Resonant atoms and molecules on the stacked kagome lattice at filling 2

Each site of the infinite stacked kagome lattice (kagome layers directly above one another) holds any number of atoms a and molecules b, with n = n_a + 2n_b. A site has 4 in-plane bonds and 2 interlayer bonds.
H = −Σ_in-plane K_ij − ¼ Σ_interlayer K_ij + Σ u_i, with K_ij = a_i†a_j + ½b_i†b_j + h.c. and u = 20n(n − 1) + 20n_b − 5(b†a² + h.c.).
Bound e, the lowest energy per site at mean density ⟨n⟩ = 2.

Bounds and percentage ranges are rounded outwards (lower ends down, upper ends up). Gaps and other percentages come from the printed numbers.

Anderson's bound writes H as a sum of overlapping cluster Hamiltonians h, each at least its lowest level. A chemical potential handles the density: replacing u by v = u − 43n shifts e by −86. Each h conserves N = Σ n, so small N can be diagonalized (levels at or near the minimum are rounded down, to certified floors). For the tail of large N, h is bounded by a sum of one-site floors, since ±K_ij ≤ n_i + n_j, and b†a² + h.c. ≤ 4n_b + ¼n_a(n_a − 1) gives u ≥ −(75/4)n + (75/4)n².
An in-plane bond has h = −K₁₂ + (2/9)(v₁ + v₂). For N = 0…4 the lowest levels are 0, −10.556, −19.549, −22.294, −22.5089. For whole n the floor is (25/6)n² − (265/18)n ≥ 5n − 205/9 on each end, so h ≥ 5N − 410/9, which is at least −20.5556 from N = 5 on.
An interlayer bond has 1/4 times the h of an in-plane bond.
So e ≥ 86 + 2 × (−22.5089) − 5.6273 ≥ 35.354.

Trial states bound e from above. The best Gutzwiller product of one-site states that was found has probabilities P(0), P(1), … ≈ <0.001, 0.012, 0.976, 0.012, <0.001, … with |⟨a⟩| = 0.33 and |⟨b⟩| = 0.01. From its unrounded amplitudes, on-site energy 38.224 and hopping −0.481 give e ≤ 37.743. Products of clusters of 2 sites, holding 1/4 of the in-plane bonds, give 37.625. Those of 3 sites, holding 1/2 of the in-plane bonds, give 37.466. A pair gas starts from n = 2 everywhere, each site in its lowest state, with energy 37.7526. Exciting a bond to the normalized first-order correction to its two sites costs Δ = 39.39, with matrix element τ = 3.181 and 0.7952 on in-plane and interlayer bonds. Let ψ be the square root of a distribution that excites disjoint bonds with weight y² each, y = 0.077 and 0.019. As ψ ≥ 0 and no off-diagonal element of H is positive, other hops can be dropped, and a bond that is excited with probability w adds at most w(Δ − 2τ/y). The monomer–dimer recursion gives w ≥ 0.005686 and 0.0003443. With 2 and 1 bonds per site that adds at most −0.5069, so e ≤ 37.246.

In the table, a cluster's bonds first have equal weights within a class, each with its share of its ends. Then each u, n and bond gets its own weight. The chemical potential is optimized for every entry. Sectors up to the listed N (lower for a row's smaller clusters) are certified one by one, on symmetric states, which hold the lowest level by Perron–Frobenius. Gaps from the reweighted bounds to 37.246 are relative to T = 0.968, the size of the retained hopping energy in the pair gas.
clusters | sites | N ≤ | states in the largest sector | e ≥ (equal) | e ≥ (reweighted) | gap | seconds
bonds | 2, 2 | 18 | 195 | 35.355 | 35.355 | 195% | 0.4
pairs of adjacent bonds of one class | 3, 3 | 9 | 228 | 36.009 | 36.145 | 114% | 0.5
triangles + interlayer bonds | 3, 2 | 9 | 84 | 36.071 | 36.073 | 121% | 0.1
4-rings | 4 | 12 | 1722 | 35.776 | 35.776 | 152% | 0.4

Once averaged over the lattice's symmetries, a state has the same ⟨n⟩, ⟨u⟩ and ⟨K⟩ throughout each class, and reweighting exploits that. The optimum of the equally weighted pairs of adjacent bonds of one class has these uncertified averages:
part | averages | its best share of the class's u or K
α: 1 site of degree 2 | ⟨n⟩ = 2.00, ⟨u⟩ = 39.90 | 0.69
β: 2 sites of degree 1 | ⟨n⟩ = 2.00, ⟨u⟩ = 39.05 | 0.20
2 in-plane bonds α–β | ⟨K⟩ = 1.54 | 1.00
γ: 1 site of degree 2 | ⟨n⟩ = 2.00, ⟨u⟩ = 39.89 | 0.09
δ: 2 sites of degree 1 | ⟨n⟩ = 2.00, ⟨u⟩ = 39.05 | 0.02
2 interlayer bonds γ–δ | ⟨K⟩ = 1.54 | 1.00
After reweighting, ⟨u⟩ = 39.52 on sites, ⟨K⟩ = 1.50 on in-plane bonds and ⟨K⟩ = 1.50 on interlayer bonds. Leaving the weights of n or of u unoptimized gives 36.033 or 36.009. With all weights free, also making equivalent sites agree on every P(n) up to n = 5 gives 36.157. Thus 36.157 ≤ e ≤ 37.246, and the Gutzwiller bound is too high by 51% to 164% of T.

With the hopping scaled by s, using reweighted pairs of adjacent bonds of one class:
s | e ≥ | Gutzwiller e ≤
1/4 | 37.664 | 37.753
1/2 | 37.381 | 37.753
3/4 | 36.877 | 37.753
5/4 | 35.198 | 37.336
3/2 | 34.060 | 36.529
2 | 31.340 | 34.259
As e is concave in s, the true hopping energy at s = 1 is at least (31.34 − 37.246)/1 = −5.906 and at most (37.246 − 37.664)/0.75 < −0.557.